Building the Kantorovich potential of four electrons on 8 sites of a simple cubic lattice

A finite lattice model has four electrons, at most one per site. The sites are A (2,0,0), B (2,1,0), C (2,2,0), D (0,0,1), E (1,0,1), F (1,1,1), G (2,0,2), H (1,1,2). The softened Coulomb pair energy 500/√(r² + 9) is rounded to w = 158, 151, 144, 139, 134, 129, 121, 118 at squared distances r² = 1, 2, 3, 4, 5, 6, 8, 9. The mean occupations are ρ = A 0.3, B 0.6, C 0.7, D 0.6, E 0.6, F 0.4, G 0.3, H 0.5. A plan is a mixture of configurations (lists of occupied sites) with these means, and V is the least mean repulsion of any plan. No quantum state with these occupations has less.

The pair energies are
    B   C   D   E   F   G   H
A 158 139 134 151 144 139 129
B     158 129 144 151 134 134
C         118 129 144 121 129
D             158 151 134 144
E                 158 151 151
F                     144 158
G                         151

Given any potential u on the sites, call a configuration's repulsion minus its sum of u its net energy. If c is the lowest of the 70 net energies, averaging gives V ≥ c + Σ u_i ρ_i. Start from the Hartree potential Σ_{j≠i} w_ij ρ_j, rounded: u = A 527, B 489, C 443, D 468, E 501, F 542, G 511, H 495. The lowest is AFGH, with c = 865 − 527 − 542 − 511 − 495 = −1210, so V ≥ −1210 + 1960.6 = 750.6.

If every lowest configuration has at most k electrons in a set S, but ρ(S) > k, raising u on S by δ gains δ(ρ(S) − k), until a fuller configuration ties. Each step scans many sets for an S with a large gain. It lists the configurations that are lowest, then one that ties with them soonest and its present net energy.
1. S = CDEH has ρ = 2.4 but gets 1 from AFGH. ACDH has 3 there, at 793 − 527 − 443 − 468 − 495 = −1140, so δ = 70/2 = 35. Now u = (527, 489, 478, 503, 536, 542, 511, 530), c = −1245, V ≥ 799.6.
2. S = BCDEF has ρ = 2.9 but gets at most 2 from ACDH, AFGH. CDEF has 4 there, at 858 − 478 − 503 − 536 − 542 = −1201, so δ = 44/2 = 22. Now u = (527, 511, 500, 525, 558, 564, 511, 530), c = −1289, V ≥ 819.4.
3. S = B has ρ = 0.6 but gets none from ACDH, CDEF. BDFG has 1 there, at 843 − 511 − 525 − 564 − 511 = −1268, so δ = 21. Now u = (527, 532, 500, 525, 558, 564, 511, 530), c = −1289, V ≥ 832.
4. S = BC has ρ = 1.3 but gets 1 from ACDH, BDFG, CDEF. BCDE has 2 there, at 836 − 532 − 500 − 525 − 558 = −1279, so δ = 10. Now u = (527, 542, 510, 525, 558, 564, 511, 530), c = −1299, V ≥ 835.
5. S = EGH has ρ = 1.4 but gets 1 from ACDH, BCDE, BDFG, CDEF. BEFH has 2 there, at 896 − 542 − 558 − 564 − 530 = −1298, so δ = 1. Now u = (527, 542, 510, 525, 559, 564, 512, 531), c = −1300, V ≥ 835.4.
6. S = BCGH has ρ = 2.1 but gets at most 2 from ACDH, BCDE, BDFG, BEFH, CDEF. BCEH has 3 there, at 845 − 542 − 510 − 559 − 531 = −1297, so δ = 3. Now u = (527, 545, 513, 525, 559, 564, 515, 534), c = −1306, V ≥ 835.7.
7. S = ACEFG has ρ = 2.3 but gets 2 from ACDH, BCDE, BCEH, BDFG, BEFH. ACEH has 3 there, at 828 − 527 − 513 − 559 − 534 = −1305, so δ = 1. Now u = (528, 545, 514, 525, 560, 565, 516, 534), c = −1308, V ≥ 836.

The lowest configurations can now be mixed into ρ, and such a plan attains the bound:
probability | configuration | repulsion | sum of u
0.2 | ACEH | 139 + 151 + 129 + 129 + 129 + 151 = 828 | 2136
0.2 | BCDE | 158 + 129 + 144 + 118 + 129 + 158 = 836 | 2144
0.2 | BDFG | 129 + 151 + 134 + 151 + 134 + 144 = 843 | 2151
0.1 | ACDH | 139 + 134 + 129 + 118 + 129 + 144 = 793 | 2101
0.1 | BCEH | 158 + 144 + 134 + 129 + 129 + 151 = 845 | 2153
0.1 | BEFH | 144 + 151 + 134 + 158 + 151 + 158 = 896 | 2204
0.1 | CDFG | 118 + 144 + 121 + 151 + 134 + 144 = 812 | 2120
Hence V = 0.2·828 + 0.2·836 + 0.2·843 + 0.1·793 + 0.1·845 + 0.1·896 + 0.1·812 = 836, which is 144.26 below the mean field, Σ_{i<j} w_ij ρ_i ρ_j = 980.26. Relative to that 144.26, the gap was 59% initially, 12% after step 2, 0.69% after step 4 and 0.21% after step 6.

An error in the potential leaves the bound valid, at this price:
change | a lowest configuration | change in c | change in Σ u_i ρ_i | loss
u_C + 5 | ACDH | −5 | 3.5 | 1.5
u_C − 5 | BDFG | 0 | −3.5 | 3.5
u_D + 5 | ACDH | −5 | 3 | 2
u_D − 5 | ACEH | 0 | −3 | 3
u_H + 5 | ACDH | −5 | 2.5 | 2.5
u_H − 5 | BCDE | 0 | −2.5 | 2.5
u_A + 5 | ACDH | −5 | 1.5 | 3.5
u_A − 5 | BCDE | 0 | −1.5 | 1.5